Grand potential of free fermions on the martini lattice with two types of bond at T = 1/2

The infinite martini lattice has sites A, B, C and D in each cell (r₁,r₂). With a bare letter meaning cell 0, the bonds of type 1 are the translates of A–B, A–C, A–D(0,−1), B–C and B–D(−1,0); those of type 2 are the translates of C–D. Spinless fermions hop with the one-particle matrix h, whose elements are −2 on type 1 and −1 on type 2, at zero chemical potential. With Boltzmann's constant 1, bound W = −T ln 2 − Ω, where Ω is the grand potential per site.

Bounds are rounded outwards (lower ones down, upper ones up), and the gaps between them come from the printed numbers.

Over h's eigenvalues ε, Ω = ⟨ε⟩/2 − T⟨ln 2cosh(ε/2T)⟩. So W is the mean of g(x) = (1/2) ln cosh(√x) over the spectrum of x = h². As a sum of T ln(1 + x/ν²) over Matsubara frequencies ν, g has derivatives of alternating sign. The largest absolute row sum of h is 6, so x ≤ 36.

Summing the squares in a row of hᵏ gives the diagonal of h²ᵏ.
At A and B, h²: 3×2² = 12; h⁴: 12² + 4×4² + 2×2² = 216; h⁶: 40² + 2×34² + 16² + 4×8² + 6×4² = 4520; h⁸: 216² + 2×116² + 2×100² + 2×50² + 32² + 6×16² + 14×8² = 102024.
At C, h²: 2×2² + 1² = 9; h⁴: 9² + 4×4² + 2×2² = 153; h⁶: 2×34² + 17² + 16² + 4×8² + 6×4² = 3209; h⁸: 153² + 2×116² + 2×88² + 2×50² + 7×16² + 12×8² + 2×4² = 73401.
At D, h²: 2×2² + 1² = 9; h⁴: 9² + 4×4² + 2×2² = 153; h⁶: 2×34² + 17² + 6×8² + 6×4² = 3081; h⁸: 153² + 2×100² + 2×88² + 2×50² + 2×32² + 5×16² + 12×8² + 2×4² = 68025.

For k = 0, 1, …, the moments mₖ = ⟨xᵏ⟩ begin 1, 21/2, 369/2, 7665/2, 172737/2, 4111761/2, 102024993/2, 2614488177/2. The means of (36 − x)xᵏ begin 51/2, 387/2, 5619/2, 103203/2, 2106771/2, 45998403/2.

A Gauss, Radau or Lobatto rule replaces the spectrum by a few weighted nodes with the same moments up to order K, fixing none, one or both ends of x's range as nodes. The others are the roots of a polynomial that is orthogonal under the weight which vanishes at those ends. The rule integrates a Hermite interpolant of g, whose remainder has one sign, so rules with a node at 0 give lower bounds and the others upper bounds.
K = 1: Lobatto gives (17/24) g(0) + (7/24) g(36), so W ≥ 0.773.
   Gauss gives g(21/2), so W ≤ 1.275.
K = 2: Radau gives (33/82) g(0) + (49/82) g(123/7), so W ≥ 1.045.
   Radau gives (289/322) g(129/17) + (33/322) g(36) ≈ 0.927 + 0.272, so W ≤ 1.199.
K = 3: Lobatto gives 0.33814 g(0) + 0.62042 g(1873/129) + 0.041441 g(36) ≈ 0 + 0.967 + 0.110, so W ≥ 1.077.
   Gauss, from the roots of 99x² − 2527x + 8268, gives 0.62699 g(3.8537) + 0.37301 g(21.672) ≈ 0.4042 + 0.7390, so W ≤ 1.144.
K = 4: Radau, from the roots of 689x² − 22197x + 138548, gives 0.2353 g(0) + 0.50131 g(8.4670) + 0.2634 g(23.75) ≈ 0 + 0.5564 + 0.5505, so W ≥ 1.106.
   Radau, from the roots of 19x² − 429x + 1162, gives 0.5645 g(3.147) + 0.4197 g(19.43) + 0.01576 g(36) ≈ 0.313 + 0.780 + 0.042, so W ≤ 1.135.
K = 5: Lobatto, from the roots of 2905x² − 81744x + 412183, gives 0.1924 g(0) + 0.4697 g(6.582) + 0.3294 g(21.56) + 0.008542 g(36) ≈ 0 + 0.4411 + 0.6506 + 0.0227, so W ≥ 1.114.
   Gauss, from the roots of 815x³ − 35346x² + 395903x − 759132, gives 0.4809 g(2.405) + 0.373023 g(14.8009) + 0.1461 g(26.16) ≈ 0.2168 + 0.5884 + 0.3230, so W ≤ 1.129.
K = 6: Radau, from the roots of 316305x³ − 15410558x² + 208181649x − 634984676, gives 0.12612 g(0) + 0.42865 g(4.2957) + 0.34318 g(17.108) + 0.10205 g(27.317) ≈ 0 + 0.2990 + 0.5908 + 0.2313, so W ≥ 1.1211.
   Radau, from the roots of 11895x³ − 469202x² + 4724343x − 8224988, gives 0.45192 g(2.1914) + 0.3403 g(13.02) + 0.20411 g(24.233) + 0.003683 g(36) ≈ 0.1893 + 0.4961 + 0.4317 + 0.0098, so W ≤ 1.1269.

Gaps are relative to the last row's midpoint, W ≈ 1.12, and some odd K are skipped.
K | W ≥ | W ≤ | gap/W
6 | 1.1211 | 1.1269 | 0.52%
7 | 1.1220 | 1.1250 | 0.27%
8 | 1.1227 | 1.1243 | 0.14%
10 | 1.12309 | 1.12347 | 0.034%
12 | 1.123237 | 1.123331 | 0.0084%
14 | 1.123277 | 1.123304 | 0.0024%
16 | 1.1232845 | 1.1232922 | 0.00069%
18 | 1.1232863 | 1.1232886 | 0.00021%
20 | 1.12328713 | 1.12328773 | 5.4×10⁻⁵%
These rules and 20 exact moments took 0.2 s. The high-temperature series begins 21/8 − 123/16 + 511/12 − 326281/1120 ≈ −253.8, with growing terms. Over a range of T, K = 8 gives:
T | W ≥ | W ≤
2 | 0.565608 | 0.565609
1 | 0.871775 | 0.871804
1/2 | 1.1227 | 1.1243
1/4 | 1.2742 | 1.2832
1/8 | 1.352 | 1.370

The derivatives of ½√x tanh(√x/2T) and of √x alternate too. At K = 20, the first gives the energy −1.4149379 ≤ ⟨H − μN⟩ ≤ −1.4149311 per site, hence for the entropy s = (⟨H − μN⟩ − Ω)/T, 0.109845 ≤ s ≤ 0.109861. The second gives −1.4474 ≤ Ω ≤ −1.4430 at T = 0.